Spin-1 Ising chain, with J₁, J₂, D and h

An infinite chain has spins S = 0 or ±1. The energy is the sum over i of w = J₁Sᵢ₋₁Sᵢ + J₂Sᵢ₋₂Sᵢ + DSᵢ² − hSᵢ. Bound the least energy per site, E₀, over all sequences, for (J₁, J₂, D, h) = (1, 1, 1, 1), (3, 1, 2, 3) and (2, −1, 2, 4).

A sequence is a walk v → v′ on 9 states, the last two symbols, and w(x) is the cost of appending x. For any function u, u(v′) − u(v) telescopes, so E₀ ≥ min [w + u(v′) − u(v)] over all steps. Any cycle's mean cost is an upper bound, and the best u reaches the minimum mean cycle.

For (1, 1, 1, 1), no step is cheaper than appending + to −−, so E₀ ≥ −1 − 1 + 1 − 1 = −2. Let fₖ(v) = min [w + fₖ₋₁(v′)], with f₀ = 0, be the least cost of k steps from v.

v | w(+) | w(0) | w(−) | f₁ | f₂ | f₃ | f₄ | f₅ | f₆
++ | 2 | 0 | 0 | 0 | 0 | −1 | −1 | −1 | −1
+0 | 1 | 0 | 1 | 0 | 0 | 0 | 0 | 0 | −1
+− | 0 | 0 | 2 | 0 | −1 | −1 | −1 | −1 | −1
0+ | 1 | 0 | 1 | 0 | 0 | 0 | 0 | 0 | 0
00 | 0 | 0 | 2 | 0 | 0 | 0 | 0 | 0 | 0
0− | −1 | 0 | 3 | −1 | −1 | −1 | −1 | −2 | −2
−+ | 0 | 0 | 2 | 0 | 0 | 0 | −1 | −1 | −1
−0 | −1 | 0 | 3 | −1 | −1 | −1 | −1 | −1 | −1
−− | −2 | 0 | 4 | −2 | −2 | −2 | −2 | −3 | −3

Cutting the walk into free pieces of k steps gives E₀ ≥ min fₖ/k = −2, −1, −2/3, −1/2, −3/5, −1/2. Karp's algorithm finds the cycle (++−0+0−), which gives E₀ ≤ −1/7, leaving gaps of 45%, 21%, 13%, 8.6%, 11%, 8.6%. Gaps are relative to the full range of the energy per site, from the minimum to the maximum mean cycle, 29/7. Take u = min [fₖ + (1/7)k] over k = 0 to 6. Then no excess Δ = w + u(v′) − u(v) + 1/7 is negative:

v | u | Δ(+) | Δ(0) | Δ(−)
++ | −4/7 | 15/7 | 4/7 | 0
+0 | −1/7 | 9/7 | 2/7 | 0
+− | −5/7 | 3/7 | 0 | 4/7
0+ | 0 | 4/7 | 0 | 3/7
00 | 0 | 1/7 | 1/7 | 6/7
0− | −9/7 | 0 | 4/7 | 15/7
−+ | −3/7 | 0 | 3/7 | 13/7
−0 | −6/7 | 0 | 1 | 19/7
−− | −16/7 | 0 | 11/7 | 29/7

Δ vanishes along 0− → −+ → ++ → +− → −0 → 0+ → +0 → 0−, which repeats (++−0+0−), so E₀ = (5D − J₁ − 4J₂ − h)/7 = −1/7. No other cycle ties. A cheapest fault, …(++−0+0−) +0− (++−0+0−)…, pays 3/7 on −+ → +0. Now vary h ≥ 0 alone. As E₀ is concave, certificates at the crossings and limits (not shown) prove the whole table.

a ground state | E₀ | range
(++−0+0−) | −h/7 | 0 ≤ h ≤ 7/4
(++−) | (1 − h)/3 | 7/4 ≤ h ≤ 5/2
(++00) | (3 − 2h)/4 | 5/2 ≤ h ≤ 7/2
(++0) | (4 − 2h)/3 | 7/2 ≤ h ≤ 5
(+) | 3 − h | h ≥ 5

For (3, 1, 2, 3), no step is cheaper than appending + to −−, so E₀ ≥ −3 − 1 + 2 − 3 = −5.

v | w(+) | w(0) | w(−) | f₁ | f₂ | f₃ | f₄
++ | 3 | 0 | 1 | 0 | −2 | −2 | −2
+0 | 0 | 0 | 4 | 0 | −1 | −1 | −2
+− | −3 | 0 | 7 | −3 | −3 | −3 | −4
0+ | 2 | 0 | 2 | 0 | −1 | −1 | −1
00 | −1 | 0 | 5 | −1 | −1 | −2 | −2
0− | −4 | 0 | 8 | −4 | −4 | −4 | −5
−+ | 1 | 0 | 3 | 0 | 0 | −1 | −1
−0 | −2 | 0 | 6 | −2 | −2 | −3 | −3
−− | −5 | 0 | 9 | −5 | −5 | −5 | −6

So E₀ ≥ min fₖ/k = −5, −5/2, −5/3, −3/2. Karp's algorithm finds the cycle (+00+−), which gives E₀ ≤ −2/5, leaving gaps of 49%, 22%, 13%, 12%. Gaps are relative to the full range, 47/5. Take u = min [fₖ + (2/5)k] over k = 0 to 4. Then no excess Δ = w + u(v′) − u(v) + 2/5 is negative:

v | u | Δ(+) | Δ(0) | Δ(−)
++ | −6/5 | 17/5 | 6/5 | 0
+0 | −2/5 | 3/5 | 0 | 6/5
+− | −13/5 | 0 | 6/5 | 27/5
0+ | −1/5 | 7/5 | 1/5 | 0
00 | −4/5 | 0 | 2/5 | 13/5
0− | −18/5 | 0 | 11/5 | 37/5
−+ | 0 | 1/5 | 0 | 4/5
−0 | −9/5 | 0 | 7/5 | 23/5
−− | −23/5 | 0 | 16/5 | 47/5

Δ vanishes along +− → −+ → +0 → 00 → 0+ → +−, which repeats (+00+−), so E₀ = (J₂ + 3D − 2J₁ − h)/5 = −2/5. No other cycle ties. A cheapest fault, …(+00+−) ++− (+00+−)…, pays 1/5 on −+ → ++. Now vary h ≥ 0 alone.

a ground state | E₀ | range
(0) | 0 | 0 ≤ h ≤ 1
(+00+−) | (1 − h)/5 | 1 ≤ h ≤ 7/2
(++−) | (2 − h)/3 | 7/2 ≤ h ≤ 5
(+0) | (3 − h)/2 | 5 ≤ h ≤ 7
(++0) | (8 − 2h)/3 | 7 ≤ h ≤ 10
(+) | 6 − h | h ≥ 10

For (2, −1, 2, 4), no step is cheaper than appending + to +−, so E₀ ≥ −2 − 1 + 2 − 4 = −5.

v | w(+) | w(0) | w(−) | f₁ | f₂ | f₃ | f₄
++ | −1 | 0 | 5 | −1 | −3 | −4 | −6
+0 | −3 | 0 | 7 | −3 | −3 | −6 | −6
+− | −5 | 0 | 9 | −5 | −5 | −8 | −8
0+ | 0 | 0 | 4 | 0 | −3 | −3 | −6
00 | −2 | 0 | 6 | −2 | −2 | −5 | −5
0− | −4 | 0 | 8 | −4 | −4 | −7 | −7
−+ | 1 | 0 | 3 | 0 | −3 | −3 | −6
−0 | −1 | 0 | 5 | −1 | −2 | −4 | −5
−− | −3 | 0 | 7 | −3 | −3 | −6 | −6

So E₀ ≥ min fₖ/k = −5, −5/2, −8/3, −2. Karp's algorithm finds the cycle (+0), which gives E₀ ≤ −3/2, leaving gaps of 41%, 12%, 14%, 5.9%. Gaps are relative to the full range, 17/2. Take u = min [fₖ + (3/2)k] over k = 0 to 4. Then no excess Δ = w + u(v′) − u(v) + 3/2 is negative:

v | u | Δ(+) | Δ(0) | Δ(−)
++ | 0 | 1/2 | 0 | 3
+0 | −3/2 | 0 | 5/2 | 15/2
+− | −7/2 | 0 | 5 | 25/2
0+ | 0 | 3/2 | 0 | 2
00 | −1/2 | 0 | 3/2 | 11/2
0− | −5/2 | 0 | 4 | 21/2
−+ | 0 | 5/2 | 0 | 1
−0 | 0 | 1/2 | 1 | 4
−− | −3/2 | 0 | 3 | 17/2

Δ vanishes along +0 → 0+ → +0, which repeats (+0), so E₀ = (J₂ + D − h)/2 = −3/2. No other cycle ties. A cheapest fault, …(+0) ++0 (+0)…, pays 3/2 on 0+ → ++. Now vary J₂ alone.

a ground state | E₀ | range
(+) | J₂ | J₂ ≤ −2
(+0) | (J₂ − 2)/2 | −2 ≤ J₂ ≤ 2/3
(+00) | −2/3 | 2/3 ≤ J₂ ≤ 2
(++−) | −J₂/3 | 2 ≤ J₂ ≤ 12/5
(++−0+0−) | (4 − 4J₂)/7 | 12/5 ≤ J₂ ≤ 10/3
(++−−) | 2 − J₂ | J₂ ≥ 10/3